A particle in a floor plan of 16 rectangles

· · · A · · ·
· B · C D E F
· G H I J K ·
L M N O P · ·

The columns are 1, 3, 1, 2, 4, 2 and 2 wide, and the rows, from the top, 1, 2, 3 and 3 high. Bound the lowest eigenvalue λ of the continuum −∇² in the lettered region, with ψ = 0 on its walls. How is the kinetic energy shared between the directions?

Bounds, including the ranges in percent, are rounded outwards (lower ones down, upper ones up). Gaps and those ranges come from the printed bounds.

Enlarging the region lowers λ, so the enclosing 15×9 box gives λ ≥ π²(1/225 + 1/81) ≥ 0.1657. Rounding it into a disc of the same area 97 also lowers it (Faber–Krahn), so λ ≥ 2.4048²π/97 ≥ 0.1872. Along a wall-to-wall chord of length ℓ, the kinetic energy is at least π²/ℓ² per unit probability. Summed over the axis-parallel chords through a point, 1/ℓ² is 1/144 + 1/81 = 25/1296 in I; 1/121 + 1/81 = 202/9801 in O; 1/100 + 1/81 = 181/8100 in C; 1/144 + 1/64 = 13/576 in G and J; 1/121 + 1/64 = 185/7744 in M and P; 1/100 + 1/64 = 41/1600 in D; and no less in A, B, E, F, H, K, L and N. So λ ≥ 25π²/1296 ≥ 0.1903.

The inscribed 10×6 rectangle GHIJMNOP gives λ ≤ 17π²/450 ≤ 0.3729. A better trial state mixes the normalized ground states of four rectangles, each extended by zero: u₁ on GHIJMNOP (10×6, level 0.3729), u₂ on CDIJOP (6×8, level 0.4284), u₃ on CDEIJK (8×5, level 0.5490) and u₄ on GHIJK (12×3, level 1.166). Where they overlap, (∫uᵢuⱼ, ∫∇uᵢ·∇uⱼ) is (0.652, 0.166) for u₁u₂; (0.240, −0.0407) for u₁u₃; (0.571, 0.195) for u₁u₄; (0.679, 0.210) for u₂u₃; (0.607, 0.135) for u₂u₄; (0.594, 0.275) for u₃u₄. These are rounded to the safe side, and ψ = 10u₁ + 3u₂ + 5u₃ − u₄ has ∫ψ² ≥ 197.488 and ∫|∇ψ|² ≤ 60.7666, so λ ≤ 0.3077.

Hersch's method gives each shared edge its own number p, and adds p∫ψ² over that edge to the energy on one side and −p∫ψ² on the other, which changes nothing in total. Each rectangle then separates into intervals with these Robin coefficients at their ends (∞ at walls), and λ is at least the lowest rectangle's level. The table gives each interval's two coefficients and its ground state, with rounded constants and coordinates measured within the rectangle, and adds up the exact levels, each rounded down.

rectangle | x ends: ground state | y ends: ground state | level ≥
A | (∞, ∞): sin(πx/2) | (−1.64, ∞): sinh(1.48(1−y)) | 2.467 − 2.184 = 0.283
B | (∞, ∞): sin(πx/3) | (−0.96, ∞): sinh(0.911(2−y)) | 1.096 − 0.831 = 0.265
C | (∞, −0.03): sin(0.766x) | (−0.63, 1.64): sinh(0.571(2−y) + 0.36) | 0.586 − 0.326 = 0.260
D | (0.03, 0.37): cos(0.265x − 0.11) | (−0.36, ∞): sin(0.446(2−y)) | 0.070 + 0.198 = 0.268
E | (−0.37, 1.49): sin(0.0706(2−x) + 0.047) | (−0.31, ∞): sin(0.514(2−y)) | 0.004 + 0.264 = 0.268
F | (−1.49, ∞): sinh(1.48(2−x)) | (∞, ∞): sin(πy/2) | −2.197 + 2.467 = 0.270
G | (∞, −0.22): sin(0.325x) | (0, 0.96): cos(0.394y) | 0.105 + 0.155 = 0.260
H | (0.22, −0.26): cosh(0.314x + 0.87) | (0.15, ∞): sin(0.605(3−y)) | −0.099 + 0.365 = 0.266
I | (0.26, −0.04): cos(0.294x − 0.72) | (0.11, 0.63): sin(0.416(3−y) + 0.58) | 0.086 + 0.172 = 0.258
J | (0.04, 0.61): sin(0.308(4−x) + 0.47) | (0.22, 0.36): cos(0.407y − 0.50) | 0.094 + 0.165 = 0.259
K | (−0.61, ∞): sinh(0.415(2−x)) | (∞, 0.31): sin(0.668y) | −0.173 + 0.446 = 0.273
L | (∞, −1.26): sinh(0.907x) | (∞, ∞): sin(πy/3) | −0.822 + 1.096 = 0.274
M | (1.26, −0.28): sinh(0.115x + 0.092) | (∞, 0): sin(πy/6) | −0.014 + 0.274 = 0.260
N | (0.28, −0.14): cos(0.310x − 0.73) | (∞, −0.15): sin(0.405y) | 0.096 + 0.164 = 0.260
O | (0.14, 0): cos(0.253(2−x)) | (∞, −0.11): sin(0.442y) | 0.063 + 0.195 = 0.258
P | (0, ∞): cos(πx/8) | (∞, −0.22): sin(0.325y) | 0.154 + 0.105 = 0.259

Hence λ ≥ 0.258, set by I and O. Subdividing tightens this. Each row below uses the optimal p on its grid for the lower bound, and Rayleigh–Ritz with piecewise biquadratic functions for the upper one. Graded parts grow as 1:3:5:… from both ends.

parts per side | numbers p | functions | lower | upper | gap/upper | time
1 | 20 | 41 | 0.261 | 0.283 | 7.8% | 8 ms
2 equal | 104 | 209 | 0.268 | 0.280 | 4.3% | 20 ms
4 equal | 464 | 929 | 0.2735 | 0.2790 | 2.0% | 50 ms
8 equal | 1952 | 3905 | 0.2761 | 0.2786 | 0.90% | 0.2 s
8 graded | 1952 | 3905 | 0.2771 | 0.2784 | 0.47% | 0.2 s
16 graded | 8000 | 16001 | 0.27795 | 0.27831 | 0.13% | 1.0 s

The certificate's 0.258 closes 77% of the gap between the chords' 0.1903 and the upper bound 0.27831.

Let T be the ground state's kinetic energy along the x axis. Multiplying that term by t is the same as dividing lengths along the axis by √t, and the new level is at most 0.27831 + (t − 1)T.

t | lower | upper | hence
0.25 | 0.19365 | 0.19393 | T ≤ 0.113
0.64 | 0.24130 | 0.24177 | T ≤ 0.103
0.81 | 0.25898 | 0.25952 | T ≤ 0.102
1.21 | 0.29760 | 0.29826 | T ≥ 0.0918
1.44 | 0.31869 | 0.31942 | T ≥ 0.0917
4 | 0.5355 | 0.5369 | T ≥ 0.0857

With 0.27795 ≤ λ ≤ 0.27831, T is 32% to 37% of λ along x (the best trial state has 34.8%).